The first gap of a non-separable two-dimensional optical lattice, without searching the zone

An atom in the infinite continuum has H = −(∂x² + ∂y²) + V, of period 2π in each coordinate, with

V = −C₁ − 0.6 C₂ − 0.2 C₃
C₁ = cos x
C₂ = cos y
C₃ = cos x cos y

All quantities are dimensionless, and Eₙ(k) is the nth Bloch level. Bound Δ = min E₂(k) − max E₁(k).

Bounds are rounded outwards (lower ones down, upper ones up). Percentages and bounds on Δ come from the printed numbers.

First compare with separable potentials. For factors in [−1, 1], a product falls short of 1 by at most the sum of their shortfalls, and is at most the mean of their squares. Both bounds are exact at the origin:

−1 + cos x + cos y ≤ C₃ ≤ 1/2 + (1/4) cos 2x + (1/4) cos 2y
V ≥ V₋ = −0.1 − cos x − 0.05 cos 2x − 0.6 cos y − 0.05 cos 2y
V ≤ V₊ = 0.2 − 1.2 cos x − 0.8 cos y

Their bands are sums of one-dimensional bands, whose edges are periodic or antiperiodic levels. Leaving out the constants:

axis | V₋: band 1 starts above | V₋: band 2 starts above | V₊: band 1 ends below
x | −0.388 | 0.607 | −0.484
y | −0.164 | 0.505 | −0.215

So E₁ ≤ 0.2 − 0.484 − 0.215 = −0.499 and, exciting along y, E₂ ≥ −0.1 − 0.388 + 0.505 = 0.017. That proves Δ ≥ 0.516.

Next put walls at x, y = ±π. Every Bloch state is allowed by free (Neumann) walls, and every state within hard (Dirichlet) walls obeys any Bloch condition. So at all k, E₂ is at least the second free level N₂, and E₁ at most the first hard level D₁. The box's states separate by parity. Term by term, V ≥ v = −(1×1 + 0.6×1 + 0.2×1) = −1.8.

The factor cosⁿ(x/2) vanishes on the walls, and has ⟨−∂x²⟩ = n²/(8n − 4) and ⟨cos hx⟩ = n!²/[(n − h)!(n + h)!]. The product with n = 2 and 2 has kinetic energy 1/3 + 1/3, and ⟨C₁⟩ = 2/3, ⟨C₂⟩ = 2/3 and ⟨C₃⟩ = 4/9. So D₁ ≤ −0.488.

N₂ is the least of the second all-even free level and the other parities' lowest ones. To see how one is bounded, take the lowest that is odd only in y.

function | kinetic energy t | mean square
f₁ = sin(y/2) | 0.25 | 1/2
f₂ = cos x sin(y/2) | 1.25 | 1/4
f₃ = sin(3y/2) | 2.25 | 1/2
f₄ = cos x sin(3y/2) | 3.25 | 1/4
f₅ = cos 2x sin(y/2) | 4.25 | 1/4
f₆ = cos 2x sin(3y/2) | 6.25 | 1/4

C₁f₁ = f₂
C₂f₁ = −(1/2) f₁ + (1/2) f₃
C₃f₁ = −(1/2) f₂ + (1/2) f₄
Vf₁ = 0.3 f₁ − 0.9 f₂ − 0.3 f₃ − 0.1 f₄
C₁f₂ = (1/2) f₁ + (1/2) f₅
C₂f₂ = −(1/2) f₂ + (1/2) f₄
C₃f₂ = −(1/4) f₁ + (1/4) f₃ − (1/4) f₅ + (1/4) f₆
Vf₂ = −0.45 f₁ + 0.3 f₂ − 0.05 f₃ − 0.3 f₄ − 0.45 f₅ − 0.05 f₆

Orthogonal to f₁ and f₂, H ≥ t + v ≥ 2.25 − 1.8 = 0.45. So E = −0.01 is a lower bound if the Schur complement of H − E on f₁ and f₂ is nonnegative. Each other function lowers that by at most the product of its couplings over t + v − E, which leaves 1/2 × [[a, b], [b, c]], with
a = 0.56 − 0.09/0.46 − 0.005/1.46 ≥ 0.36
c = 0.78 − 0.0025/0.46 − 0.045/1.46 − 0.10125/2.46 − 0.00125/4.46 ≥ 0.702
|b| = |−0.45 − 0.015/0.46 − 0.015/1.46| ≤ 0.493
As a > 0 and ac ≥ b², this level is at least −0.01. That is no better than the 0.017 from V₋.

In large bases of sines and cosines, Ritz's method and a Schur complement, with V ≥ −1.8 on the omitted functions, give:

walls | first function | its energy | lowest level | second level
free | 1 | 0 | [−0.601, −0.600] | [0.789, 0.790]
free | sin(y/2) | 0.55 | [0.15445, 0.15446] | –
free | sin(x/2) | 0.75 | [0.448, 0.449] | –
free | sin(x/2) sin(y/2) | 1.25 | [1.080, 1.081] | –
hard | cos(x/2) cos(y/2) | −0.35 | [−0.52214, −0.52213] | –

So N₂ ≥ 0.15445, from the sin(y/2) level, D₁ ≤ −0.52213, and Δ ≥ 0.67658. Conversely, E₂ ≤ 0.15446 at k = (0, 1/2) and E₁ ≥ −0.52214 at (1/2, 1/2), so Δ ≤ 0.67660. Reflected in the walls, a box's states are Bloch states, and here the walls lose nothing within the precision. Smaller bases, with at least one function for each level, fall short of that upper bound on Δ as follows.

kinetic energy up to | free functions | N₂ ≥ | D₁ ≤ | Δ ≥ | relative shortfall | time
1 | 6 | −0.86 | −0.34 | −0.52 | 177% | 17 ms
2.5 | 13 | 0.099 | −0.513 | 0.612 | 9.5% | 34 ms
5 | 22 | 0.1536 | −0.5195 | 0.6731 | 0.52% | 16 ms
10 | 39 | 0.15444 | −0.52211 | 0.67655 | 0.0074% | 21 ms

Moving one pair of walls to 0 and 2π gives N₂ ≥ −0.575 and D₁ ≤ 0.523 for x; N₂ ≥ −0.547 and D₁ ≤ 0.19 for y. Each of these fails to separate the bands.